A lower bound worked in full for HBN, (3e, 4o)

The model geometry is linear, with these bond lengths in Å: B–N 1.31; B–H 1.19. H is the Coulomb Hamiltonian of 3 electrons in the 4 natural orbitals of a ²B₂ CASSCF/def2-SVP solution, with 5 inner orbitals (5 a₁) kept full.

Orbitals (C2v labels; main atomic weights):
1 (b₁): π(B–N); N 2p 64%, B 2p 36%
2 (b₂): π(B–N); N 2p 73%, B 2p 26%
3 (b₁): π*(B–N); B 2p 63%, N 2p 35%
4 (b₂): π*(B–N); B 2p 69%, N 2p 26%

With E_pq = Σ_σ a†_pσ a_qσ, and leaving out the constant energy of the nuclei and inner orbitals, H = Σ h_pq E_pq + ½ Σ (pq|rs)(E_pq E_rs − δ_qr E_ps). The integrals below, rounded to whole millihartrees (mEh), define this finite model, whose lower bounds say nothing about the continuum. Those not related to them by permutation symmetry are zero.
h₁₁ = −1413, h₂₂ = −1451, h₃₃ = −990, h₄₄ = −945, h₁₃ = −217, h₂₄ = 177
(11|11) = 513, (22|22) = 556, (33|33) = 500, (44|44) = 495, (11|22) = 487, (11|33) = 487, (11|44) = 445, (22|33) = 463, (22|44) = 489, (33|44) = 457
(12|12) = 23, (13|13) = 146, (14|14) = 13, (23|23) = 14, (24|24) = 137, (34|34) = 20
(11|13) = 104, (11|24) = −88, (12|14) = −5, (12|23) = 9, (12|34) = −17, (13|22) = 113, (13|24) = −114, (13|33) = 69, (13|44) = 51, (14|23) = −13, (14|34) = 1, (22|24) = −124, (23|34) = −4, (24|33) = −65, (24|44) = −56

Enclose its lowest doublet energy E by a trial state and a certificate short enough to check.

Energy bounds are rounded outwards (lower ones down, upper ones up), and floors on eigenvalues and the certificate's constant are rounded down. Gaps come from the printed energies.

The determinant Φ with occupations |2100⟩ has E₀ = 2h₁₁ + h₂₂ + (11|11) + 2(11|22) − (12|12) = −2813. These orthogonal functions have its spin:
E₃₁²Φ/2, with coupling to Φ (13|13) = 146, lies −2h₁₁ + 2h₃₃ − (11|11) + (33|33) − 2(11|22) + 2(22|33) + (12|12) − (23|23) = 794 above it
E₃₁E₄₂Φ, with squared norm 2 and coupling to Φ 2(13|24) − (14|23) = −215
On Φ and these, H − E₀ has the lower triangle [0; 146, 794; −215, −211, 1967]. The coefficients 1, −0.15, 0.09 give E ≤ −2813 − 43.0053/1.0387 ≤ −2854.40. Full CI, which is numerically exact, gives E ≤ −2856.171, so the correlation energy E₀ − E is 43.171 mEh.

On 3 electrons, H is a sum over pairs of K = (h + h′)/2 + v, where h and h′ act on the pair's two electrons and v is their repulsion. A doublet has on average 1.5 singlet and 1.5 triplet pairs. Each costs at least K's lowest eigenvalue for its spin (the D condition). The normalized pair 11 has 2×(−1413)/2 + 513 = −900.0, and 12 has (−1413 − 1451)/2 + 487 ± 23. Here are K's blocks, as rounded lower triangles, each with a floor on its eigenvalues that was proved by exact elimination.
Singlet 11, 13, 22, 24, 33, 44: [−900.0; −6.4, −568.5; 23.0, 12.7, −895.0; −7.1, −30.0, −50.2, −572.0; 146.0, −55.9, 14.0, −5.7, −490.0; 13.0, 1.4, 137.0, 46.0, 20.0, −450.0] ≥ −959.9
Singlet 12, 14, 23, 34: [−922.0; −4.5, −721.0; 13.5, −131.0, −743.5; −127.0, −56.5, 19.5, −490.5] ≥ −958.6
Triplet 12, 14, 23, 34: [−968.0; 5.5, −747.0; 4.5, 97.0, −771.5; −101.0, −58.5, −27.5, −530.5] ≥ −990.5
Triplet 13, 24: [−860.5; −4.0, −846.0] ≥ −861.6
So E ≥ −1.5×959.9 − 1.5×990.5 = −2925.6, a gap of 161% of the correlation energy.

Holes give the Q condition. The full shell has the Fock elements F₁₁ = −1413 + 513 + 2×487 − 23 + 2×487 − 146 + 2×445 − 13 = 1756, F₂₂ = −1451 + 556 + 2×487 − 23 + 2×463 − 14 + 2×489 − 137 = 1809, F₃₃ = −990 + 500 + 2×487 − 146 + 2×463 − 14 + 2×457 − 20 = 2144, F₄₄ = −945 + 495 + 2×445 − 13 + 2×489 − 137 + 2×457 − 20 = 2162, F₁₃ = 274 and F₂₄ = −300, and the energy tr(h + F) = 3072. Its 5 holes have −F for h and the same repulsion, and form 4 singlet and 6 triplet pairs.
Singlet 11, 13, 22, 24, 33, 44: [−365.0; 50.2, −342.0; 23.0, 12.7, −348.5; −7.1, −30.0, −69.3, −366.8; 146.0, 0.7, 14.0, −5.7, −572.0; 13.0, 1.4, 137.0, 26.9, 20.0, −586.0] ≥ −665.1
Singlet 12, 14, 23, 34: [−381.3; −18.0, −521.5; 53.5, −131.0, −511.3; −127.0, −16.5, 6.0, −599.5] ≥ −663.4
Triplet 12, 14, 23, 34: [−427.3; −8.0, −547.5; −35.5, 97.0, −539.3; −101.0, −18.5, −14.0, −639.5] ≥ −684.8
Triplet 13, 24: [−634.0; −4.0, −640.8] ≥ −642.7
So E ≥ 3072 − 4×665.1 − 6×684.8 = −3697.2, a gap of 1948%.

Subtracting squares first does better. Let γ_pq = ⟨E_pq⟩ and Γ_pq,rs = Σ_στ ⟨a†_pσ a†_qτ a_sτ a_rσ⟩ = Γ_qp,sr = Γ_rs,pq in a real state, so that ⟨H⟩ = Σ h_pq γ_pq + ½ Σ (pr|qs) Γ_pq,rs. ‖B‖² is ⟨B†B⟩ summed over any spin components, P†_pq = a†_p↑a†_q↓ + a†_q↑a†_p↓ (one term if p = q), and σ_pq = a†_p σ a_q with Pauli's matrices.
s₁ = ‖E₁₃ − 0.67E₂₄ + 0.23E₃₁ − 0.21E₄₂‖² = 0.0529γ₁₁ + 0.0441γ₂₂ + γ₃₃ + 0.4489γ₄₄ + 1.0529Γ₁₃,₃₁ + 0.493Γ₂₄,₄₂ + 0.46Γ₁₁,₃₃ − 0.7282Γ₁₂,₃₄ − 1.4366Γ₁₄,₃₂ + 0.2814Γ₂₂,₄₄
s₂ = ‖P†₂₂ + 0.72P†₁₁ − 0.2P†₂₄ + 0.14P†₁₃‖² = 1.6376 − 0.538γ₁₁ − 1.04γ₂₂ − 0.0196γ₃₃ − 0.04γ₄₄ − 0.2016γ₁₃ + 0.4γ₂₄ + 0.2592Γ₁₁,₁₁ + 0.0196Γ₁₃,₁₃ + 0.0196Γ₁₃,₃₁ + 0.5Γ₂₂,₂₂ + 0.04Γ₂₄,₂₄ + 0.04Γ₂₄,₄₂ + 0.2016Γ₁₁,₁₃ + 0.72Γ₁₁,₂₂ − 0.288Γ₁₁,₂₄ + 0.28Γ₁₃,₂₂ − 0.056Γ₁₃,₂₄ − 0.056Γ₁₃,₄₂ − 0.4Γ₂₂,₂₄
s₃ = ‖σ₄₄ − 0.9σ₂₄ + 0.63σ₃₃ + 0.22σ₁₃‖² = 1.3359γ₃₃ + 5.43γ₄₄ − 0.0968Γ₁₃,₁₃ − 0.0484Γ₁₃,₃₁ − 1.62Γ₂₄,₂₄ − 0.81Γ₂₄,₄₂ − 1.1907Γ₃₃,₃₃ − 1.26Γ₃₄,₃₄ − 2.52Γ₃₄,₄₃ − 3Γ₄₄,₄₄ − 0.8316Γ₁₃,₃₃ + 0.792Γ₁₄,₂₃ + 0.396Γ₁₄,₃₂ − 0.44Γ₁₄,₃₄ − 0.88Γ₁₄,₄₃ + 2.268Γ₂₃,₃₄ + 1.134Γ₂₃,₄₃ + 5.4Γ₂₄,₄₄
s₄ = ‖E₂₄ − 0.16E₃₁ + 0.14E₄₂ − 0.11E₂₂‖² = 0.0256γ₁₁ + 0.0317γ₂₂ + γ₄₄ − 0.22γ₂₄ + 0.0256Γ₁₃,₃₁ + 0.0121Γ₂₂,₂₂ + 1.0196Γ₂₄,₄₂ + 0.0352Γ₁₂,₃₂ − 0.32Γ₁₂,₃₄ − 0.0448Γ₁₄,₃₂ − 0.2508Γ₂₂,₂₄ + 0.28Γ₂₂,₄₄

In ⟨H⟩ − 196.1s₁ − 25.4s₂ − 20.3s₃ − 73.2s₄, these coefficients change:
constant: −1.6376×25.4 ≥ −41.6
γ₁₁: −1413 − 0.0529×196.1 + 0.538×25.4 − 0.0256×73.2 ≈ −1411.58
γ₂₂: −1451 − 0.0441×196.1 + 1.04×25.4 − 0.0317×73.2 ≈ −1435.55
γ₃₃: −990 − 196.1 + 0.0196×25.4 − 1.3359×20.3 ≈ −1212.72
γ₄₄: −945 − 0.4489×196.1 + 0.04×25.4 − 5.43×20.3 − 73.2 ≈ −1215.44
γ₁₃: −434 + 0.2016×25.4 ≈ −428.88
γ₂₄: 354 − 0.4×25.4 + 0.22×73.2 ≈ 359.94
Γ₁₁,₁₁: 256.5 − 0.2592×25.4 ≈ 249.92
Γ₁₃,₁₃: 487 − 0.0196×25.4 + 0.0968×20.3 ≈ 488.47
Γ₁₃,₃₁: 146 − 1.0529×196.1 − 0.0196×25.4 + 0.0484×20.3 − 0.0256×73.2 ≈ −61.86
Γ₂₂,₂₂: 278 − 0.5×25.4 − 0.0121×73.2 ≈ 264.41
Γ₂₄,₂₄: 489 − 0.04×25.4 + 1.62×20.3 = 520.87
Γ₂₄,₄₂: 137 − 0.493×196.1 − 0.04×25.4 + 0.81×20.3 − 1.0196×73.2 ≈ −18.89
Γ₃₃,₃₃: 250 + 1.1907×20.3 ≈ 274.17
Γ₃₄,₃₄: 457 + 1.26×20.3 ≈ 482.58
Γ₃₄,₄₃: 20 + 2.52×20.3 ≈ 71.16
Γ₄₄,₄₄: 247.5 + 3×20.3 = 308.4
Γ₁₁,₁₃: 208 − 0.2016×25.4 ≈ 202.88
Γ₁₁,₂₂: 23 − 0.72×25.4 ≈ 4.71
Γ₁₁,₂₄: −10 + 0.288×25.4 ≈ −2.68
Γ₁₁,₃₃: 146 − 0.46×196.1 ≈ 55.79
Γ₁₂,₃₂: 226 − 0.0352×73.2 ≈ 223.42
Γ₁₂,₃₄: −228 + 0.7282×196.1 + 0.32×73.2 ≈ −61.78
Γ₁₃,₂₂: 18 − 0.28×25.4 ≈ 10.89
Γ₁₃,₂₄: −34 + 0.056×25.4 ≈ −32.58
Γ₁₃,₃₃: 138 + 0.8316×20.3 ≈ 154.88
Γ₁₃,₄₂: −26 + 0.056×25.4 ≈ −24.58
Γ₁₄,₂₃: −34 − 0.792×20.3 ≈ −50.08
Γ₁₄,₃₂: −228 + 1.4366×196.1 − 0.396×20.3 + 0.0448×73.2 ≈ 48.96
Γ₁₄,₃₄: 102 + 0.44×20.3 ≈ 110.93
Γ₁₄,₄₃: 2 + 0.88×20.3 ≈ 19.86
Γ₂₂,₂₄: −248 + 0.4×25.4 + 0.2508×73.2 ≈ −219.48
Γ₂₂,₄₄: 137 − 0.2814×196.1 − 0.28×73.2 ≈ 61.32
Γ₂₃,₃₄: −8 − 2.268×20.3 ≈ −54.04
Γ₂₃,₄₃: −130 − 1.134×20.3 ≈ −153.02
Γ₂₄,₄₄: −112 − 5.4×20.3 = −221.62
Sharing each, unrounded, among its equal moments gives new integrals, and a new K.
Singlet 11, 13, 22, 24, 33, 44: [−911.75; −8.17, −885.55; 4.71, 7.70, −906.72; −1.90, −28.58, −27.94, −823.51; 55.79, −42.11, 14.00, −5.66, −664.38; 13.00, 1.41, 61.32, −29.45, 20.00, −598.64] ≥ −924.03
Singlet 12, 14, 23, 34: [−913.57; −3.01, −855.51; 13.49, −0.56, −847.14; −43.89, −41.82, −13.54, −660.35] ≥ −924.02
Triplet 12, 14, 23, 34: [−959.57; 6.99, −881.51; 4.51, −49.52, −875.14; −17.89, −61.69, −40.50, −802.66] ≥ −961.59
Triplet 13, 24: [−761.82; −4.00, −785.74] ≥ −786.40
So E ≥ −41.6 − 1.5×924.03 − 1.5×961.59 = −2870.03, a gap of 32%, and with the short trial state −2870.03 ≤ E ≤ −2854.40.

What each square buys, with the weights optimized afresh each time:
square | E ≥ with those up to it | E ≥ with all but it
s₁ | −2891.0 | −2916.5
s₂ | −2881.9 | −2886.4
s₃ | −2876.5 | −2879.8
s₄ | −2870.0 | −2876.5

A semidefinite program over all squares of aa, a†a† and a†a (DQG) certifies −2862.51 (a gap of 15%, in 0.02 s). Adding T1 and T2′, the sums of two squares of cubic operators whose three-electron terms cancel, gives −2857.196 (a gap of 2.4%, in 0.06 s).